First hole band in a continuum model of twisted bilayer MoTe₂ at 2°

Take a moiré period of 10.1 nm and a mass of 0.6 mₑ, rounded so that a wave p = (h, j), in reciprocal vectors 60° apart, costs 33|p|² = 33(h² + hj + j²) meV. Summing over g = (1, 0), (−1, 1), (0, −1), and with illustrative couplings, one valley's holes see −10 Σ cos(g·r + 50°) in layer 1 and −10 Σ cos(g·r − 50°) in layer 2. Tunnelling out of layer 2 multiplies by −6 Σ exp(iq·r), over q = (−1/3, −1/3), (2/3, −1/3), (−1/3, 2/3). Bloch vector k has p = k + G + K in layer 1 and k + G − K in layer 2, with K = (1/3, 1/3). G is any reciprocal vector. With bands E₁(k) ≤ E₂(k) ≤ …, bound the first one's width W and the gap Δ = min E₂ − max E₁, and test whether the band is topological.

Bounds not marked as approximate are rounded outwards (lower ones down, upper ones up), scaled squared distances up and margins down. Percentages and bounds on W and Δ come from the printed numbers.

The potential is at least −19.3 and the tunnelling at most 18 in norm, so H ≥ 33|p|² − 37.3. Using that on the waves beyond a cutoff, in the Schur complement, gives a lower matrix to set against Ritz's. At Γ and ±K, combine each wave with its turns by 120°, which takes (1, 0) to (−1, 1), and by 240°, weighted by 1, ωᵐ and ω²ᵐ, with ω = exp(2πi/3). H conserves this rotation index m, and the waves with |p|² ≤ 1/3 give these small matrices:

k | m | layer: diagonal entry | size of coupling | lowest level ≤ | with more waves
Γ | 0 | 1: 11 − 10 cos 50° ≈ 4.572; 2: 11 − 10 cos 50° ≈ 4.572 | 12 | −7.42 | [−11.15, −11.14]
Γ | 1 | 1: 11 − 10 cos 170° ≈ 20.85; 2: 11 − 10 cos 170° ≈ 20.85 | 6 | 14.85 | [7.07, 7.08]
Γ | 2 | 1: 11 − 10 cos 290° ≈ 7.58; 2: 11 − 10 cos 290° ≈ 7.58 | 6 | 1.58 | [0.56, 0.57]
K | 0 | 1: 11 − 10 cos 50° ≈ 4.57; 2: 0 | 6√3 | −8.35 | [−13.39, −13.38]
K | 1 | 1: 11 − 10 cos 290° ≈ 7.58 | – | 7.58 | [4.06, 4.07]
K | 2 | 1: 11 − 10 cos 170° ≈ 20.85 | – | 20.85 | [10.58, 10.59]

Inversion with the layers swapped gives −K the levels of K, with the same m. In the whole zone |k| ≤ 1/√3, and one lower matrix serves for all levels below 6 if the omitted waves lie higher:

waves | omitted waves at least | upper − lower for E₁ and E₂ at the corners
24 | 33(√(13/3) − 1/√3)² − 37.3 ≈ 37 | up to about 0.89
42 | 33(√(19/3) − 1/√3)² − 37.3 ≈ 87 | up to about 0.018
72 | 33(√(31/3) − 1/√3)² − 37.3 ≈ 192 | up to about 9.3×10⁻⁵

The symmetry k → −k, the rotations and a mirror with complex conjugation leave 1/12 of the zone, a triangle with corners Γ = (0, 0), M = (1/2, 0) and K = (1/3, 1/3). Cut it into cells, and let μ ≤ E₁ be the lower matrix's least eigenvalue. For any point c, μ − 33|k − c|² is concave in k, so its least value at the corners bounds the whole cell. With rounded entries, four triangles give E₁ ≥ −13.98:

corners | μ there | c | 33 × squared distance to c | least difference
Γ, (1/4, 0), (1/6, 1/6) | −11.15, −12.26, −12.51 | (0.14, 0.11) | 1.56, 0.40, 0.18 | −12.71
(1/6, 1/6), (1/3, 1/12), K | −12.51, −12.94, −13.39 | (0.3, 0.25) | 1.19, 0.77, 0.36 | −13.75
(1/4, 0), M, (1/6, 1/6) | −12.26, −13.14, −12.51 | (0.37, 0.06) | 0.84, 0.42, 1.03 | −13.56
(1/3, 1/12), M, K | −12.94, −13.14, −13.39 | (0.41, 0.18) | 0.75, 0.81, 0.59 | −13.98

From above, freeze each cell's lowest state at its centre. Its energy is convex in k, so the corners prove E₁ ≤ −10.31:

corners | frozen state's energy there
Γ, (1/4, 0), (1/12, 1/12) | −10.31, −11.60, −11.48
(1/12, 1/12), (1/4, 0), (1/6, 1/6) | −11.35, −11.94, −12.25
(1/6, 1/6), M, K | −11.87, −12.21, −12.64
(1/4, 0), M, (1/6, 1/6) | −12.00, −12.48, −11.90

E₂ is bounded from below like E₁, after adding to the lower matrix a large multiple of the projector on the centre's lowest state, which has rank one. Conversely, E₁ ≤ −13.38227 at K, E₁ ≥ −11.14719 at Γ and E₂ ≤ 0.56401 at Γ, so Δ ≤ 11.71120 and W ≥ 2.23508. The slack is the distance to that, as a share of it. Now bisect the worst cell repeatedly, each half keeping its parent's bound if that is better. Here the corner values and distances aren't rounded.

triangles, at most | min E₁ ≥ | max E₁ ≤ | min E₂ ≥ | W ≤ | slack | time
4 | −13.96 | −10.31 | 0.09 | 3.65 | 63% | 0.2 s
16 | −13.400 | −11.146 | 0.563 | 2.254 | 0.85% | 0.7 s
64 | −13.38230 | −11.14695 | 0.56387 | 2.23535 | 0.012% | 1.5 s

So 2.23508 ≤ W ≤ 2.23535 and 11.71082 ≤ Δ ≤ 11.71120 meV. The band is isolated, with Δ/W ≥ 5.2, and has m = 0, 0 and 0 at Γ, K and −K. Up to sign, their sum is the Chern number modulo 3, so that is a multiple of 3, perhaps zero.

As the tunnelling varies from its 6 meV, these are the lowest state's m and the least margin by which it lies below the next:

tunnelling | Γ | K | −K
2 | 0, by 6.5 | 0, by 9.9 | 0, by 9.9
5 | 0, by 10 | 0, by 16 | 0, by 16
12 | 0, by 18 | 0, by 24 | 0, by 24
30 | 0, by 32 | 0, by 35 | 0, by 35